BN¹¹⁺ at a bond length of 1: from a local energy fitted at a few configurations to a proof

An electron moves around two fixed nuclei on the z axis: A, of charge 7, at z = −0.5, and B, of charge 5, at z = 0.5. Its distances are a from A and b from B. E is the ground-state energy. In atomic units, without the constant Coulomb energy between A and B,
  H = −∇²/2 + V, with V = −7/a − 5/b.
A large variational calculation gives E ≈ −29.5286 (computed), and the continuum starts at 0. The task is to prove a lower bound without a basis set.

The configurations are |a − b| ≤ 1 ≤ a + b. Let c = (a² + b² − 1)/(2ab), the cosine of the angle between the directions to A and B. The lowest state is unique and has no nodes, so it is a function of a and b. With Δ = ∇²,
  |∇a|² = 1, |∇b|² = 1, ∇a·∇b = c, Δa = 2/a, Δb = 2/b.

The local energy of φ = exp(−S) is
  W = Hφ/φ = V + ΔS/2 − |∇S|²/2.
For any state ψ of this form, integration by parts gives ⟨ψ|H − W|ψ⟩ = ∫|∇ψ − ψ∇φ/φ|²/2 ≥ 0, so E ≥ inf W (Barta's inequality). Here S must be finite inside the region. It may have cusps, but no kink across a surface, which would add a delta function to W. It is easy to choose the coefficients that maximize the lowest W on a sample of configurations, but that proves nothing, since the optimum tends to push W down wherever it is not sampled. So minimize W numerically to find a counterexample, a simple configuration where W is lower, add it to the sample, and optimize again. The coefficients are rounded one at a time, optimizing the rest again. Rounding can lower W a little. The final bound is a round number just below inf W, and its gap to E comes from the printed numbers. Where W can diverge, the constraint is that its leading coefficient is not negative. Limits are for ε → 0⁺.

Take S = αa + βb + γ(a − b)⁴ + δ(a − b)⁵, for which
  W = (α − 7)/a + 4γ(a − b)³/a + 5δ(a − b)⁴/a + (β − 5)/b − 4γ(a − b)³/b − 5δ(a − b)⁴/b + 12γ(a − b)² + 20δ(a − b)³ − 12γc(a − b)² − 20δc(a − b)³ − (α + 4γ(a − b)³ + 5δ(a − b)⁴)²/2 − (β − 4γ(a − b)³ − 5δ(a − b)⁴)²/2 − c(α + 4γ(a − b)³ + 5δ(a − b)⁴)(β − 4γ(a − b)³ − 5δ(a − b)⁴).
The last two terms of S were picked by scanning about 30 simple ones, with constants sized from the variational wave function. That scan already optimized S over all configurations, and proved E ≥ −32.4 with
  S = 5.6a + 1.95b − 0.9(a − b)⁴ − 0.4(a − b)⁵.
Here the coefficients are found again from a sample, and the known optimum's gap to E sets how finely to round, and when to stop.

Begin with a sample of typical configurations, drawn at random from the variational wave function and moved to the nearest points of a coarse grid:
  a = 0.225, b = 1.175 (on the side of A): W ≈ −35.37 + 4.444α + 0.8511β − 10.33γ + 11.47δ − (0.7071α + 0.5767β − 0.4472γ + 0.531δ)² − (0.4091β + 1.403γ − 1.666δ)²
  a = 0.2, b = 1 (on the side of A): W ≈ −40 + 5α + β − 1.28γ − 1.02δ − (0.707α + 0.0707β − 1.3γ + 1.3δ)² − (0.704β + 1.44γ − 1.44δ)²
  a = 0.05, b = 0.95 (between A and B, on the side of A): W ≈ −145 + 20α + 1.05β − 35.8γ + 33δ − (0.707α − 0.707β − 4.12γ + 4.64δ)²
  a = 0.25, b = 0.95 (on the side of A): W ≈ −33.26 + 4α + 1.053β + 2.269γ − 3.827δ − (0.7071α − 0.0521β − 1.042γ + 0.9114δ)² − (0.7052β + 0.9675γ − 0.8466δ)²
  a = 0.075, b = 1.025 (on the side of A): W ≈ −98.2 + 13.3α + 0.976β − 35.5γ + 39.5δ − (0.707α + 0.259β − 1.54γ + 1.83δ)² − (0.658β + 2.26γ − 2.68δ)²

Round 1. The best coefficients for the sample are about δ = 4.2, γ = 6.3, β = −4.9 and α = 11.9, and the lowest W in it is then −28.7. That is above the computed E, so W must be lower somewhere else.
A counterexample is a = 1 + ε, b = ε (at B), where
  εW → β − 4γ − 5δ − 5.
With these coefficients that is −56, so W → −∞. Add it to the sample.

Round 2. The best coefficients for the sample are about δ = −0.55, γ = −0.54, β = 0.09 and α = 7.1, and the lowest W in it is then −29.8.
A counterexample is a = ε, b = 1 + ε (at A), where
  εW → α − 4γ + 5δ − 7.
With these coefficients that is −0.49, so W → −∞. Add it to the sample.

Round 3. The best coefficients for the sample are about δ = −0.39, γ = −0.6, β = 0.71 and α = 6.55, and the lowest W in it is then −30.0.
A counterexample is a = 0.985, b = 0.015 (between A and B, on the side of B), where
  W ≈ −340.44 + 1.0152α + 66.667β − 217.09γ − 254.1δ − (0.70711α − 0.70711β + 5.1629γ + 6.26δ)².
With these coefficients that is −59.1. Add it to the sample.

Round 4. The best coefficients for the sample are about δ = −0.44, γ = −0.68, β = 0.79 and α = 6.5, and the lowest W in it is then −30.1.
A counterexample is a = 0.95, b = 0.05 (between A and B, on the side of B), where
  W ≈ −107.4 + 1.053α + 20β − 35.81γ − 33δ − (0.7071α − 0.7071β + 4.124γ + 4.639δ)².
With these coefficients that is −46.5. Add it to the sample.

Round 5. The best coefficients for the sample are about δ = −0.63, γ = −1.07, β = 1.46 and α = 5.9, and the lowest W in it is then −30.7.
A counterexample is a = 0.9, b = 0.1 (between A and B, on the side of B), where
  W ≈ −57.78 + 1.111α + 10β − 2.844γ + 2.276δ − (0.7071α − 0.7071β + 2.896γ + 2.896δ)².
With these coefficients that is −38.2. Add it to the sample.

Round 6. The best coefficients for the sample are about δ = −0.33, γ = −0.83, β = 1.86 and α = 5.7, and the lowest W in it is then −31.8.
A counterexample is a = 0.99, b = 0.15 (on the side of B), where
  W ≈ −40.4 + 1.01α + 6.67β − 5.02γ − 2.33δ − (0.707α + 0.00619β + 1.66γ + 1.74δ)² − (0.707β − 1.68γ − 1.76δ)².
With these coefficients that is −32.5. Add it to the sample.

Round 7. The best coefficients for the sample are about δ = −0.33, γ = −0.87, β = 2 and α = 5.6, and the lowest W in it is then −32.1.
A counterexample is a = 0.13, b = 1.01 (on the side of A), where
  W ≈ −58.8 + 7.692α + 0.9901β − 10.29γ + 8.387δ − (0.7071α + 0.09963β − 1.656γ + 1.822δ)² − (0.7001β + 1.908γ − 2.099δ)².
With these coefficients that is −32.7. Add it to the sample.

Round 8. The best coefficients for the sample are about δ = −0.38, γ = −0.85, β = 1.96 and α = 5.62, and the lowest W in it is then −32.3.
No configuration is much lower now. With S = 5.62a + 1.96b − 0.85(a − b)⁴ − 0.38(a − b)⁵, the inequality W ≥ −32.6, with its denominators cleared, was verified rigorously for all configurations by Bernstein subdivision. That proves E ≥ −32.6, which leaves a gap of 3.1 to the computed E. This bound is worse than the −32.4 that the scan had already proved. Without rounding, the lowest W in the sample could reach −32.2 (computed). So no coefficients can give more than about that, and the rest of the gap needs more terms.